Three different atoms in a one-dimensional trap

Atoms A, B and C of masses 1, 6 and 1 move on a continuous line, each in a harmonic trap with ħ = ω = 1. Pairs repel by gδ(x − x′), with g(AB) = 0, g(AC) = 1 and g(BC) = 10. E is the lowest level of odd parity of the internal motion, without the centre of mass's ½.

Bounds are rounded outwards (lower ones down, upper ones up). Gaps come from the printed numbers.

In mass-scaled coordinates this is a plane oscillator, where a pair of reduced mass μ makes a δ line of strength γ = g√μ: 1√(1/2) = 0.70711 for AC and 10√(6/7) = 9.2582 for BC. Each ordering fills a wedge of angle φ, with cos²φ = (6/7) × (1/2)/1² = 3/7 (49.11°) for BAC, cos²φ = (6/7) × (6/7)/6² = 1/49 (81.79°) for ABC and cos²φ = (1/2) × (6/7)/1² = 3/7 (49.11°) for ACB. Free levels are 2, 2, 4, 4, 4, 4, 6, 6, …, and hard cores on all three pairs give 1 + 180°/81.79° in ABC, so 2 ≤ E ≤ 3.201.

In the free states with (1, 0) and (0, 1) quanta along and across AB, √π V = 0.70711 × [[3/7, 0.4949], [0.4949, 4/7]] + 9.2582 × [[1/49, −0.1414], [−0.1414, 48/49]] ≈ [[0.492, −0.959], [−0.959, 9.473]], with eigenvalues 0.391 and 9.574, so first order estimates 2 + 0.391/√π = 2.221.

Weinstein weakens each line by letting it act on only n Hermite modes. With G their free resolvent, each negative eigenvalue of 1/γ + G(ε) is a level lifted above ε. Take ε = 2.14 and the mode x exp(−x²/2), which leaves 0.64 for the motion across. On one line G = Γ(−0.07)/2Γ(0.43) = −3.6245. Between lines whose directions differ by θ, √π G = Σⱼ C(2j, j) 4⁻ʲ cos²ʲ⁻¹θ (cos²θ − 2j sin²θ)/(2j + 2 − ε):
AC and BC, θ = 180° − 49.11°: −√(3/7) × [−1/0.14 − (5/14)/1.86 − (117/392)/3.86 − (135/784)/5.86 − 0.0892/7.86 + …], so the whole series gives G = 2.7555.
On AC and BC, 1/γ + G = [[1.4142 − 3.6245, 2.7555], [2.7555, 0.1080 − 3.6245]], with eigenvalues −5.70 and −0.032. Of two free levels under 2.14, none can stay, so E ≥ 2.14. At 2.19, [[−1.144, 2.064], [2.064, −2.450]] lifts one of two, too few.

Rayleigh–Ritz with polynomials in each wedge's polar coordinates gives upper bounds. Gaps are relative to the shift from 2, about 0.145.
n | trial functions | lower | upper | gap | time
1 | 6 | 2.143 | 2.158 | 10% | 40 ms
2 | 18 | 2.1444 | 2.1457 | 0.90% | 60 ms
4 | 60 | 2.14475 | 2.14488 | 0.090% | 80 ms
8 | 126 | 2.144833 | 2.144856 | 0.016% | 80 ms
16 | 270 | 2.1448494 | 2.1448540 | 0.0032% | 0.15 s
32 | 432 | 2.14485295 | 2.14485390 | 0.00066% | 0.37 s
So 2.14485295 ≤ E ≤ 2.14485390. Eight modes give 2.000 without AC (whose trial ⟨V⟩ is 0.088) and 2.000 without BC (whose trial ⟨V⟩ is 0.004).

The same methods enclose the other low levels of this symmetry.
level | free | bounds (lower at n = 8) | all cores hard
second | 2 | [3.136524, 3.136559] | 1 + 180°/49.11° ≈ 4.665 in BAC
third | 4 | [4.066628, 4.066635] | 1 + 180°/49.11° ≈ 4.665 in ACB
fourth | 4 | [4.135869, 4.135915] | 3 + 180°/81.79° ≈ 5.201 in ABC
fifth | 4 | [4.882580, 4.882581] | 1 + 360°/81.79° ≈ 5.402 in ABC
sixth | 4 | [5.08613, 5.08627] | 3 + 180°/49.11° ≈ 6.665 in BAC

Scaling all couplings:
g(AC), g(BC) | lower at n = 16 | upper
0.1, 1 | 2.0210024 | 2.0210025
0.5, 5 | 2.0879091 | 2.0879101
2, 20 | 2.211797 | 2.211815
10, 100 | 2.32646 | 2.32660